The Ising ferromagnet in a field on a three-dimensional net with coordination 5, from its Lee–Yang zeros

The infinite net has sites A and B in each cell (r₁,r₂,r₃). The bonds are A–B, A–B(1,0,0), A–B(0,1,0), A–B(0,0,−1), A–B(1,1,−1) and their translates, where a bare letter means cell 0. Relative to all spins up, each bond of unlike spins has weight u = e^(−2βJ) = 3/4, and each down spin z = e^(−2βh) = 1/3. Bound p = lim (ln Z)/N per site.

Bounds, including that on the zeros' angle, are rounded outwards (lower ones down, upper ones up). Gaps come from the printed numbers.

By Lee and Yang all zeros lie at z = e^(iθ), so p is the mean of g(x) = ½ ln(4/9 + (1/3)x) over x = 2 − 2cos θ in [0, 4], and g's derivatives alternate in sign. The cluster expansion p = Σ bₖzᵏ gives cₖ = ⟨cos kθ⟩ = −k bₖ, and then ⟨x⟩ = 2 − 2c₁, ⟨x²⟩ = 6 − 8c₁ + 2c₂, and so on.

A cell has two sites of coordination 5, five bonds, no triangles and no four-rings. Expanding the density of down spins on Weitz's tree of self-avoiding walks gives:
b₁ = u⁵, so c₁ = −243/1024
b₂ = (5/2)u⁸ − 3u¹⁰, so c₂ ≈ −0.1627
b₃ = 10u¹¹ − 25u¹³ + (46/3)u¹⁵, so c₃ ≈ −0.09998
b₄ = 50u¹⁴ − (765/4)u¹⁶ + 240u¹⁸ − 99u²⁰, so c₄ ≈ −0.05271
b₅ = 285u¹⁷ − 1470u¹⁹ + 2805u²¹ − 2350u²³ + (3651/5)u²⁵, so c₅ ≈ −0.01870
b₆ = 8u¹⁸ + 1723u²⁰ − 11380u²² + (176165/6)u²⁴ − 37365u²⁶ + 23517u²⁸ − 5864u³⁰, so c₆ ≈ 0.002110
The next cₖ are about 0.0161, 0.0230, 0.0239.

For k = 0, 1, …, the moments mₖ = ⟨xᵏ⟩ begin 1, 1267/512, 1985235/262144, then about 25.3669, 88.9621, 320.605. The means of (4 − x)xᵏ begin 781/512, 609581/262144, then about 4.92539, 12.5055, 35.2431. These means, and the rules and series below, use the unrounded cₖ.

A Gauss, Radau or Lobatto rule replaces the spectrum by a few weighted nodes with the same moments up to order K, fixing none, one or both ends of x's range as nodes. The others are the roots of a polynomial that is orthogonal under the weight which vanishes at those ends. The rule integrates a Hermite interpolant of g, whose remainder has one sign, so rules with a node at 0 give lower bounds and the others upper bounds.
K = 1: Lobatto gives (781/2048) g(0) + 0.6187 g(4) ≈ −0.155 + 0.178, so p ≥ 0.023.
   Gauss gives g(1267/512), so p ≤ 0.120.
K = 2: Radau gives 0.1914 g(0) + 0.8086 g(3.060) ≈ −0.078 + 0.154, so p ≥ 0.076.
   Radau gives 0.6162 g(1.524) + 0.3838 g(4) ≈ −0.0150 + 0.1104, so p ≤ 0.096.
K = 3: Lobatto gives 0.1069 g(0) + 0.58338 g(2.1181) + 0.30974 g(4) ≈ −0.04334 + 0.04089 + 0.08911, so p ≥ 0.0866.
   Gauss, from the roots of x² − 4.572x + 3.741, gives 0.4226 g(1.067) + 0.5774 g(3.505) ≈ −0.0471 + 0.1380, so p ≤ 0.0909.
K = 4: Radau, from the roots of x² − 5.17196x + 5.57694, gives 0.06301 g(0) + 0.44402 g(1.5322) + 0.49297 g(3.6397) ≈ −0.02555 − 0.01018 + 0.12458, so p ≥ 0.0888.
   Radau, from the roots of x² − 3.6197x + 2.2891, gives 0.3084 g(0.8166) + 0.4541 g(2.803) + 0.23746 g(4) ≈ −0.05138 + 0.07293 + 0.06831, so p ≤ 0.0899.

Gaps are relative to the last row's midpoint, p ≈ 0.0895.
K | p ≥ | p ≤ | gap/p
5 | 0.08937 | 0.08963 | 0.29%
6 | 0.089503 | 0.089571 | 0.076%
7 | 0.089537 | 0.089556 | 0.021%
8 | 0.0895464 | 0.0895512 | 0.0054%
9 | 0.0895488 | 0.0895502 | 0.0016%
These rules and 9 exact moments took 2 s. The cluster expansion begins with about 0.079102 + 0.0090380 + 0.0012343 + 0.00016267 ≈ 0.08954. Over a range of z, K = 8 gives:
z | p ≥ | p ≤
1/10 | 0.024578 | 0.024579
1/4 | 0.064985 | 0.064986
1/3 | 0.089546 | 0.089552
1/2 | 0.14395 | 0.14409
3/4 | 0.2394 | 0.2422
9/10 | 0.300 | 0.311

The magnetization is M = ⟨(8/9)/(4/9 + (1/3)x)⟩. That function's derivatives have the opposite signs, so the K = 9 rules swap sides and give 0.796807 ≤ M ≤ 0.796832. The lowest node of the upper rule for p, x = 0.406, proves that zeros come within 0.649 radians of z = 1.